A vacancy with 15 nuclei, in a field

An electron spin 1/2 has H = 300 Sᶻ + Σ A S·I (model values, MHz) with 6 × ¹⁴N (I = 1, A = 24), 3 × ¹⁴N (I = 1, A = 15), 3 × ¹¹B (I = 3/2, A = 10) and 3 × ¹¹B (I = 3/2, A = 8). Bound the lowest energy E at M = Sᶻ + Σ Iᶻ = −23/2, −1/2 and 11/2.

Bounds are rounded outwards (lower ones down, upper ones up), and the pieces' minima and the coefficients in Hψ/ψ are rounded down. Gains and percentages come from the printed bounds.

A star of bonds has no sign problem, so by Perron–Frobenius each group's total spin K is maximal in the lowest state, K = (6, 3, 9/2, 9/2). Give each a piece A S·K + βSᶻ − μm, with m = Sᶻ + Kᶻ. These sum to H − μM if Σβ = 300 + 3μ, and then E ≥ μM + the sum of their minima. Their lower Breit–Rabi levels are −A/4 − μm − ½√(A²(K+½)² + 2Aβm + β²), or AK/2 ± β/2 − μm in the stretched states m = ±(K+½). With μ = 0, β = (127, 77, 53, 43) gives E ≥ −142.009 − 63.876 − 51.360 − 41.374 = −298.619 at every M.

Barta's bound is E ≥ min Hψ/ψ for any ψ > 0, with the off-diagonal elements made negative. View a group as 2K qubits with n up, and take ψ = Π zⁿ. To the diagonal energy, flip-flops add −Σ|A|z(2K − n)/2 with the electron up, and −Σ|A|n/(2z) with it down.

M = −23/2. The basis state Sᶻ = −1/2, Kᶻ = (1, −3, −9/2, −9/2) gives E ≤ −(300 + 24×1 − 15×3 − 10×9/2 − 8×9/2)/2 = −99. With μ = −9 the minima are:
  A = 24, β = 124, at m = −5/2: −6 − 22.5 − ½√(156² − 14880 + 124²) ≥ −107.291
  A = 15, β = 54, at m = −5/2: −3.75 − 22.5 − ½√(52.5² − 4050 + 54²) ≥ −46.389
  A = 10, β = 53, at m = −4: −2.5 − 36 − ½√(50² − 4240 + 53²) ≥ −54.848
  A = 8, β = 42, at m = −4: −2 − 36 − ½√(40² − 2688 + 42²) ≥ −51.000
So E ≥ −107.291 − 46.389 − 54.848 − 51.000 + 103.5 = −156.028. With z = (1.18, 0.512, 0.292, 0.22), Hψ/ψ is at least:
  electron up, Σn = 6: −199.02 + 26.16n₁ + 11.34n₂ + 6.46n₃ + 4.88n₄, least at (0, 0, 0, 6): −169.74
  electron down, Σn = 7: −15 − 22.17n₁ − 22.149n₂ − 22.124n₃ − 22.182n₄, least at (0, 0, 0, 7): −170.274
So E ≥ −170.274 by Barta. Diagonalizing 203 states certifies [−142.652, −142.651], with ⟨Kᶻ⟩ ≈ (−1.20, −1.97, −3.89, −4.14).

M = −1/2. The basis state Sᶻ = −1/2, Kᶻ = (6, 3, −9/2, −9/2) gives E ≤ −(300 + 24×6 + 15×3 − 10×9/2 − 8×9/2)/2 = −204. With μ = −5 the minima are:
  A = 24, β = 88, at m = 5/2: −6 + 12.5 − ½√(156² + 10560 + 88²) ≥ −96.748
  A = 15, β = 57, at m = 1/2: −3.75 + 2.5 − ½√(52.5² + 855 + 57²) ≥ −42.664
  A = 10, β = 77, at m = −2: −2.5 − 10 − ½√(50² − 3080 + 77²) ≥ −49.069
  A = 8, β = 63, at m = −3: −2 − 15 − ½√(40² − 3024 + 63²) ≥ −42.224
So E ≥ −96.748 − 42.664 − 49.069 − 42.224 + 2.5 = −228.205. With z = (2, 2, 0.8, 1), Hψ/ψ is at least:
  electron up, Σn = 17: −435 + 36n₁ + 22.5n₂ + 9n₃ + 8n₄, least at (0, 0, 8, 9): −291
  electron down, Σn = 18: −15 − 18n₁ − 11.25n₂ − 11.25n₃ − 8n₄, least at (12, 6, 0, 0): −298.5
So E ≥ −298.5 by Barta. Diagonalizing 1169 states certifies [−218.357, −218.356], with ⟨Kᶻ⟩ ≈ (3.80, 0.87, −1.70, −3.05).

M = 11/2. The basis state Sᶻ = −1/2, Kᶻ = (6, 3, 3/2, −9/2) gives E ≤ −(300 + 24×6 + 15×3 + 10×3/2 − 8×9/2)/2 = −234. With μ = −4.2 the minima are:
  A = 24, β = 77, at m = 9/2: −6 + 18.9 − ½√(156² + 16632 + 77²) ≥ −95.379
  A = 15, β = 52, at m = 5/2: −3.75 + 10.5 − ½√(52.5² + 3900 + 52²) ≥ −41.625
  A = 10, β = 82.4, at m = 0: −2.5 − ½√(50² + 82.4²) ≥ −50.692
  A = 8, β = 76, at m = −2: −2 − 8.4 − ½√(40² − 2432 + 76²) ≥ −45.557
So E ≥ −95.379 − 41.625 − 50.692 − 45.557 − 23.1 = −256.353. With z = (2.7, 5, 8, 2.5), Hψ/ψ is at least:
  electron up, Σn = 23: −1048.8 + 44.4n₁ + 45n₂ + 45n₃ + 14n₄, least at (12, 2, 0, 9): −300
  electron down, Σn = 24: −15 − 16.445n₁ − 9n₂ − 5.625n₃ − 5.6n₄, least at (12, 6, 6, 0): −300.09
So E ≥ −300.09 by Barta. Diagonalizing 814 states certifies [−246.213, −246.212], with ⟨Kᶻ⟩ ≈ (4.89, 1.99, 0.71, −1.65).

Each bound's distance from the upper end of E's enclosure, relative to that end's gain below the basis state. The last two bounds optimize a log ψ that is quadratic in the n's:
M | gain | pieces | Barta | quadratic, lower | quadratic, upper
−23/2 | 43.651 | 31% | 63% | −142.83 (0.41%) | −142.651 (<0.01%)
−1/2 | 14.356 | 69% | 558% | −221.91 (25%) | −218.317 (0.27%)
11/2 | 12.212 | 83% | 441% | −251.51 (43%) | −246.149 (0.52%)